Weighted cluster bounds for the Kondo lattice model on a chain with four-rings and three sites per cell at n = 1

Spin-½ electrons move on an infinite one-dimensional lattice with sites A, B and C in each cell. Each site i also has a localized spin ½, labelled i′. Each cell's bonds, with the far end's cell offset in brackets, are of four types:
  α: A–C
  β: B–C
  γ: A–A(1)
  δ: C–C(1)
Coordination numbers are 3 for A, 1 for B, and 4 for C.

  H = −Σ_bonds t T_ij + Σ_sites J_K S_i·S_i′,

with T_ij = Σ_σ (c†_iσ c_jσ + h.c.) and S_i the spin at i. Here t = 1 and J_K = 2. There is n = 1 electron per site, and e is the ground-state energy per site. How well do clusters of 2 to 5 sites, and stars, bound e from below?

Bounds are rounded outwards (lower ones down, upper ones up), and levels are rounded down unless marked “about”. Unless stated otherwise, gaps and percentages come from the printed numbers.

Single bonds. Sharing each site's terms equally among its bonds writes H as a sum of two-site operators h.
  α, 1 per cell (1 = A, 2 = C): h = −T_12 + (2/3) S_1·S_1′ + 0.5 S_2·S_2′. With N = 0 to 4 electrons the lowest levels are 0, −1.3261, −2.0867, −1.3261 and 0.
  β, 1 per cell (1 = B, 2 = C): h = −T_12 + 2 S_1·S_1′ + 0.5 S_2·S_2′. The levels are 0, −2.0070, −2.5158, −2.0070 and 0.
  γ, 1 per cell (1 = A, 2 = A): h = −T_12 + (2/3)(S_1·S_1′ + S_2·S_2′). The levels are 0, −1/6 − (1/3)√13 ≥ −1.3686, −2.1182, −1/6 − (1/3)√13 ≥ −1.3686 and 0.
  δ, 1 per cell (1 = C, 2 = C): h = −T_12 + 0.5(S_1·S_1′ + S_2·S_2′). The levels are 0, −0.125 − 0.25√21 ≥ −1.2707, −2.0610, −0.125 − 0.25√21 ≥ −1.2707 and 0.
The minima add, so e ≥ [−2.0867 − 2.5158 − 2.1182 − 2.061]/3 ≥ −2.9273.

Stars. Give each site its own terms and half of each of its bonds. Its neighbours then enter through a single orbital 2, with hopping ½√(Σt²).
  A: Σt² = 3 × 1², so h = −√0.75 T_12 + 2 S_1·S_1′, with lowest levels 0, −0.75 − 0.25√21 ≥ −1.8957, −2.1046, −0.75 − 0.25√21 ≥ −1.8957 and 0 for N = 0 to 4.
  B: Σt² = 1², so h = −0.5 T_12 + 2 S_1·S_1′, with lowest levels 0, −0.75 − 0.25√13 ≥ −1.6514, −0.25 − 0.25√33 ≥ −1.6862, −0.75 − 0.25√13 ≥ −1.6514 and 0 for N = 0 to 4.
  C: Σt² = 4 × 1², so h = −T_12 + 2 S_1·S_1′, with lowest levels 0, −2, −2.3074, −2 and 0 for N = 0 to 4.
So e ≥ [−2.1046 − 1.6862 − 2.3074]/3 ≥ −2.0328.

Upper bounds come from trial states. Uncorrelated sites, filled at random so as to minimize just the on-site terms, have energy −1.5. A Fermi sea among frozen local spins (hardly any net spin) gives e ≤ −1.4773. Matrix-product states of bond dimension 16, 40 and 100 give e ≤ −1.8690, −1.9189 and −1.9335. A gap is the distance from a lower bound to −1.9335, relative to the energy −1.5 + 1.9335 = 0.4335 gained over the uncorrelated sites.

Anderson's clusters. Averaging a ground state over the lattice's symmetries keeps its energy and gives equivalent terms equal means. So if a cluster operator h has the same total coefficient, for each type of term, as one cell of H, then 3e = ⟨h⟩, which is at least the lowest level λ of h over all sectors of particle number and Sᶻ. Particle–hole symmetry makes a chemical potential unnecessary. A cluster's means refer to the lowest state of h, or to a mixture if there are several. Several clusters (I, II, …) may share h, and then their λ add. In equal sharing, each of them counts once for every symmetric copy that it has per cell. The table gives the lower bound on e when each total is shared equally, and when the shares are optimized. Sites are named by position, so B1 is site B of cell 1.
row | sites | shape | bonds | largest sector | equal weights | optimized | gap | seconds
(a) | A0 B0 C0; A0 C0 A1; A0 C0 C1 | path; path; path | 1α 1β; 1α 1γ; 1α 1δ | 56 | −2.6440 | −2.4244 | 113% | 0.2
(b) | A0 B0 C0; B0 C0 C1; A0 A1 A2 | path; path; path | 1α 1β; 1β 1δ; 2γ | 56 | −2.6142 | −2.5316 | 138% | 0.2
(c) | A0 C0 A1 C1; A0 B0 C0 A1 | 4-ring; path | 2α 1γ 1δ; 1α 1β 1γ | 346 | −2.4385 | −2.3436 | 95% | 0.5
(d) | A0 B0 C0 C1; A0 A1 C1 A2 | star; star | 1α 1β 1δ; 1α 2γ | 346 | −2.3531 | −2.1465 | 49% | 0.5
(e) | A0 B0 C0 A1 C1 | 4-ring, one dangling site | 2α 1β 1γ 1δ | 2252 | −2.2146 | −2.1957 | 60% | 2
Optimized, (d) with 4 sites beats every equal-weight row. No row reaches the star bound.

Number the sites as listed, from 1. Row (a) has bonds α 13, β 23 in I, α 12, γ 13 in II and α 12, δ 23 in III. Its optimized weights round to
  h on I = −0.09 T_13 − T_23 + 2 S_2·S_2′ + 0.13 S_3·S_3′.
  h on II = −0.46 T_12 − T_13 + 1.88 S_1·S_1′ + 0.12 S_3·S_3′.
  h on III = −0.45 T_12 − T_23 + 1.76 S_2·S_2′ + 0.11 S_3·S_3′.
With 0, 1, 2, … electrons the lowest levels are about 0.00, −2.00, −2.372, −2.381, −2.372, −2.00, 0.00 on I; 0.00, −2.01, −2.466, −2.469, −2.466, −2.01, 0.00 on II; 0.00, −1.94, −2.420, −2.423, −2.420, −1.94, 0.00 on III. The proved minima give e ≥ [−2.3813 − 2.4690 − 2.4229]/3 = −2.4244.

Row (c) has bonds α 12 34, γ 13, δ 24 in I and α 13, β 23, γ 14 in II. Its optimized weights round to
  h on I = −0.95(T_12 + T_34)/2 − T_13 − T_24 + 1.99(S_1·S_1′ + S_3·S_3′)/2 + 1.9(S_2·S_2′ + S_4·S_4′)/2.
  h on II = −0.05 T_13 − T_23 + 0.01 S_1·S_1′ + 2 S_2·S_2′ + 0.1 S_3·S_3′.
The levels are about 0.00, −1.95, −3.41, −4.14, −4.676, −4.14, −3.41, −1.95, 0.00 on I; 0.00, −2.00, −2.350, −2.358, −2.358, −2.358, −2.350, −2.00, 0.00 on II. The proved minima give e ≥ [−4.6763 − 2.3581]/3 = −2.3448. A separate certificate, not shown, has less rounded coefficients, and its own minima over all particle numbers give −2.3436.

Row (d) has bonds α 13, β 23, δ 34 in I and α 23, γ 12 24 in II. In its certificate, h is the sum over rows of the coefficient times the average of the operators.
operators | equal share | mean at equal shares (uncertified) | optimized coefficient, rounded
T_ij on α bonds, total −1:
  I: T_13 | 2/3 | 0.79 | −0.54
  II: T_23 | 1/3 | 0.71 | −0.46
S_i·S_i′ on A, total 2:
  I: S_1·S_1′ | 2/5 | −0.62 | 0
  II: S_1·S_1′, S_4·S_4′ | 2/5 | −0.45 | 0
  II: S_2·S_2′ | 1/5 | −0.16 | 2
S_i·S_i′ on C, total 2:
  I: S_3·S_3′ | 2/5 | −0.20 | 2
  I: S_4·S_4′ | 2/5 | −0.35 | 0
  II: S_3·S_3′ | 1/5 | −0.64 | 0
The terms that leave no choice add −T_23 − T_34 + 2 S_2·S_2′ on I; −(T_12 + T_24)/2 on II.
The levels are about 0.00, −2.54, −3.98, −4.367, −4.367, −4.367, −3.98, −2.54, 0.00 on I; 0.00, −1.88, −2.073, −2.073, −2.073, −2.073, −2.073, −1.88, 0.00 on II. The proved minima give e ≥ [−4.3668 − 2.0726]/3 ≥ −2.1465. Equal weights let ⟨S_2·S_2′⟩ in II exceed ⟨S_1·S_1′⟩ in I by 0.46, and the optimum brings both to about −0.44.

Reweighting (d) gains 0.2066, or 49% of its gap at equal weights. By the unrounded bounds of separate runs, reweighting only S_i·S_i′ gives 96% of that gain and only T_ij gives under 1%.

The gap 0.2130 of (d) splits among the terms of H by the difference of their uncertified means:
term | coefficient per site | mean in the bound | in the best trial state | part of the gap
T_ij on α bonds | −1/3 | 0.769 | 0.557 | 0.071
T_ij on β bonds | −1/3 | 0.675 | 0.702 | −0.009
T_ij on γ bonds | −1/3 | 0.834 | 0.623 | 0.070
T_ij on δ bonds | −1/3 | 1.426 | 0.555 | 0.290
S_i·S_i′ on A | 2/3 | −0.443 | −0.540 | −0.065
S_i·S_i′ on B | 2/3 | −0.665 | −0.657 | 0.005
S_i·S_i′ on C | 2/3 | −0.261 | −0.484 | −0.149

Result: −2.0328 ≤ e ≤ −1.9335, a gap of 23%. The lower bound comes from the stars, as worked above.